Replacing the long-range repulsion in 1-phenylhexatriene by a short-range lower bound

The molecule is C₁₂H₁₂, with the SMILES C=CC=CC=Cc1ccccc1. Its 12 carbons, numbered in that order, have one π orbital each, and the 12 bonds are 1–2–…–12 and 7–12. The Hamiltonian is H = −t Σ hᵢⱼ + U Σ nᵢ↑nᵢ↓ + Σ Vᵢⱼ(nᵢ − 1)(nⱼ − 1), where hᵢⱼ = Σσ (c†ᵢσ cⱼσ + h.c.) hops along a bond. Here t = 2.4 eV and U = 11.13 eV. The geometry is idealized as flat, with bonds of 1.4 Å, regular rings, radial bonds from the rings and 120° angles in the chains; 1–2–3–4, 2–3–4–5, 3–4–5–6, 4–5–6–7 and 5–6–7–12 are trans. The last sum has each pair of atoms once. At r Å apart, Vᵢⱼ is the Mataga–Nishimoto form U/(1 + Ur/14.4) rounded to 0.01 eV, which at the shortest distances gives 5.35 eV at 1.40 Å, 3.87 eV at 2.425 Å and 3.52 eV at 2.80 Å.

E₀ is the lowest energy of this finite Pariser–Parr–Pople model with 12 π electrons. How much of the repulsion can a short-range model keep, while staying below it as an operator?

Bounds are rounded outwards (lower ones down, upper ones up), and the uniform repulsion W is rounded down. Errors come from the printed numbers.

Up to one-body terms the repulsion is ½Σᵢⱼ Vᵢⱼnᵢnⱼ, with Vᵢᵢ = U. Some of its rows are:
atom 1: 11.13, 5.35, 3.87, 2.88, 2.34, 1.95, 1.68, 1.65, 1.43, 1.30, 1.31, 1.47
atom 2: 5.35, 11.13, 5.35, 3.87, 2.88, 2.34, 1.95, 1.87, 1.58, 1.43, 1.47, 1.68
atom 3: 3.87, 5.35, 11.13, 5.35, 3.87, 2.88, 2.34, 2.27, 1.87, 1.65, 1.68, 1.95
atom 4: 2.88, 3.87, 5.35, 11.13, 5.35, 3.87, 2.88, 2.62, 2.09, 1.87, 1.95, 2.34
atom 5: 2.34, 2.88, 3.87, 5.35, 11.13, 5.35, 3.87, 3.52, 2.62, 2.27, 2.34, 2.88
atom 6: 1.95, 2.34, 2.88, 3.87, 5.35, 11.13, 5.35, 3.87, 2.88, 2.62, 2.88, 3.87

Put xᵢ = nᵢ − 1, so that Σxᵢ = 0; all eigenvalues below are on such neutral vectors. If V − W is positive semidefinite on them, dropping ½x·(V − W)x can only lower the energy. This is Onsager's argument, and it leaves the repulsion W and a one-body potential. The simpler model's ground state, tried in the full H, also gives an upper bound. A uniform on-site W can be as large as V's least eigenvalue, 4.574 eV, whose charge pattern is (0.01, 0.005, 0.01, −0.05, 0.16, −0.26, 0.55, −0.41, 0.33, −0.31, 0.32, −0.36). With W = 4.57 eV, the dropped term's mean in H's numerical ground state is spread over V's eigenvectors as follows.

eigenvalue v | ⟨x²⟩ along it | ½(v − 4.57)⟨x²⟩
4.574 | 0.6299 | 0.001
4.958 | 0.5291 | 0.103
5.067 | 0.4823 | 0.120
5.323 | 0.4335 | 0.163
5.459 | 0.4531 | 0.201
5.952 | 0.4058 | 0.280
7.033 | 0.2323 | 0.286
8.727 | 0.1860 | 0.387
9.170 | 0.1958 | 0.450
12.180 | 0.1027 | 0.391
19.540 | 0.0247 | 0.185

A small semidefinite program then chooses, for each of three ranges, a W that is positive semidefinite on neutral vectors and makes that mean nearly least, and V − W ⪰ 0 is checked exactly after rounding. The longest-ranged W is not shown. The table has each entry where some W isn't 0.

atom or pair | V | W on-site | W up to one bond
1 | 11.13 | 6.97 | 8.46
2 | 11.13 | 4.04 | 7.00
3 | 11.13 | 5.23 | 4.91
4 | 11.13 | 5.08 | 6.26
5 | 11.13 | 4.24 | 6.05
6 | 11.13 | 5.90 | 5.39
7 | 11.13 | 3.13 | 6.10
8 | 11.13 | 5.09 | 6.97
9 | 11.13 | 4.39 | 7.17
10 | 11.13 | 4.99 | 6.54
11 | 11.13 | 4.10 | 7.20
12 | 11.13 | 5.68 | 6.69
1–2 | 5.35 | 0 | 2.15
2–3 | 5.35 | 0 | 0.42
3–4 | 5.35 | 0 | 0.36
4–5 | 5.35 | 0 | 1.03
5–6 | 5.35 | 0 | 0.45
6–7 | 5.35 | 0 | 0.76
7–8 | 5.35 | 0 | 1.17
7–12 | 5.35 | 0 | 1.14
8–9 | 5.35 | 0 | 1.69
9–10 | 5.35 | 0 | 1.39
10–11 | 5.35 | 0 | 1.43
11–12 | 5.35 | 0 | 1.64

Each interacting model's energy is certified by Barta's inequality in Lieb's cone of spin-reflection-positive states, in about 7.3 s. The best determinant found, which breaks spin symmetry with |n↑ − n↓| up to 0.70, gives −19.737 eV, which is 2.712 eV above the last row's upper bound. Errors are measured from that bound, as shares of this correlation energy.

W | largest eigenvalue of V − W | dropped term's mean in H's state | Σ⟨nᵢ↑nᵢ↓⟩ in the simpler model | E₀ ≥ | E₀ ≤ | lower bound's error
none (Hartree) | 19.54 | 10.965 | 3.00 | −37.102 | −18.710 | 540%
uniform on-site | 14.97 | 2.567 | 2.13 | −25.365 | −22.022 | 108%
on-site | 14.63 | 2.090 | 2.06 | −24.817 | −22.109 | 87%
up to one bond | 10.84 | 0.936 | 1.96 | −23.460 | −22.360 | 37%
up to two bonds | 8.07 | 0.338 | 1.88 | −22.804 | −22.430 | 13%
all of V | 0.00 | 0.000 | 1.84 | −22.450 | −22.449 | –

Cutting V off in the fluctuations x, while keeping the one-body potential, isn't safe. Taking U alone or U and the bonds' Vᵢⱼ as W leaves least eigenvalues of −6.56 and −8.33 eV in V − W, and gives energies of about −15.196 and −22.886 eV, the first of which is above E₀.